2 particles with the Gaussian core exp(−2r²) in a periodic 3D cell

2 identical classical particles lie in a periodic cell of volume 2, which is the primitive cell of a bcc lattice. They and their images interact by v(r) = exp(−2r²). Enclose e₀, the least value of the energy per particle e.

Bounds, including those on the frustration, are rounded outwards (lower ones down, upper ones up). Gaps come from the printed bounds.

The edges are 1.375, 1.375, 1.375, and the wave exp(2πik·x) with indices (n₁ n₂ n₃) has k² = q/1.26, where q = n₁² + n₂² + n₃² + n₁n₂ + n₁n₃ + n₂n₃. Take Ewald's split v = s + w with w = v and s = 0, as this Gaussian is wide, and let a hat denote the Fourier transform. Then e = b + ½ Σ s(r) + ½ Σ m ŵ(k). The first sum is over a particle's partners and images, averaged over particles, and the second over k ≠ 0, with m = |Σ exp(2πik·x)|²/4. The constant is b = [ŵ(0) − w(0)]/2 = 0.484350622. Both sums are nonnegative, so e₀ ≥ 0.4843.

A Bravais lattice fits if its reciprocal basis has integer indices with determinant ±2. The best found are:
basis | q | first three r (partners) | ½ Σ m ŵ | e, at most
(1 0 0) (0 1 −1) (1 −1 −1) | 1, 1, 2 | 0.794 (2), 1.122 (4), 1.375 (8) | 0.080780465 | 0.56513109
(1 0 0) (0 1 0) (0 1 −2) | 1, 1, 3 | 0.687 (2), 1.316 (6), 1.375 (8) | 0.1177 | 0.6021
The best of 302 numerical descents is lower by 0.00071919. Its fractional coordinates are about (0 0 0), (0.75 0.25 0.5). A particle's nearest partners average 4 at 0.89 and 8 at 1.37, and its verified energy gives e₀ ≤ 0.56441190.

Following Delsarte and Yudin, move a function g(x) = Σ g_k cos(2πk·x)/2 from the first sum to the second. Both stay nonnegative if g lies below s summed over images and g_k ≥ −ŵ(k), and the bound rises by [g₀ − g(0)]/2. Linear programs find g, and Taylor bounds on boxes prove the inequality. Gaps are relative to the 0.0801 between b and the upper bound. Unused waves have g_k = 0, so their ½ Σ m ŵ is dropped, which is listed for the best trial on the same scale. The relaxed (dual) optimum can give an unused wave an impossible m ≤ −0.002, and the first with k² < 5.5 is named.
q up to | waves | lower bound | gap | dropped | violated | seconds
1 | 12 | 0.56272 | 2.1% | 2.1% | – | 0.2 (second of two passes)
3 | 42 | 0.56441121 | 0.00086% | under 0.1% | – | 0.1 (second of two passes)
So 0.56441121 ≤ e₀ ≤ 0.56441190. The smallest gaps also reflect the solver's tolerance, which tightens from row to row.

The waves of the best certificate, with m averaged over those related by symmetry (uncertified; 0 means zero within the solvers' tolerance):
indices | number | q | k | ŵ | m, relaxed | m, trial
(1 0 0) | 12 | 1 | 0.891 | 0.0392 | 0.33 | 0.33
(1 1 −1) | 6 | 2 | 1.260 | 0.000780 | 0.67 | 0.67
(2 0 −1) | 24 | 3 | 1.543 | 1.55×10⁻⁵ | 0.67 | 0.67
In every row, ŵ + g_k is 0.

The infinite bcc crystal has e = 0.50793141. This cell provably frustrates it, by between 0.0564 and 0.0565 per particle.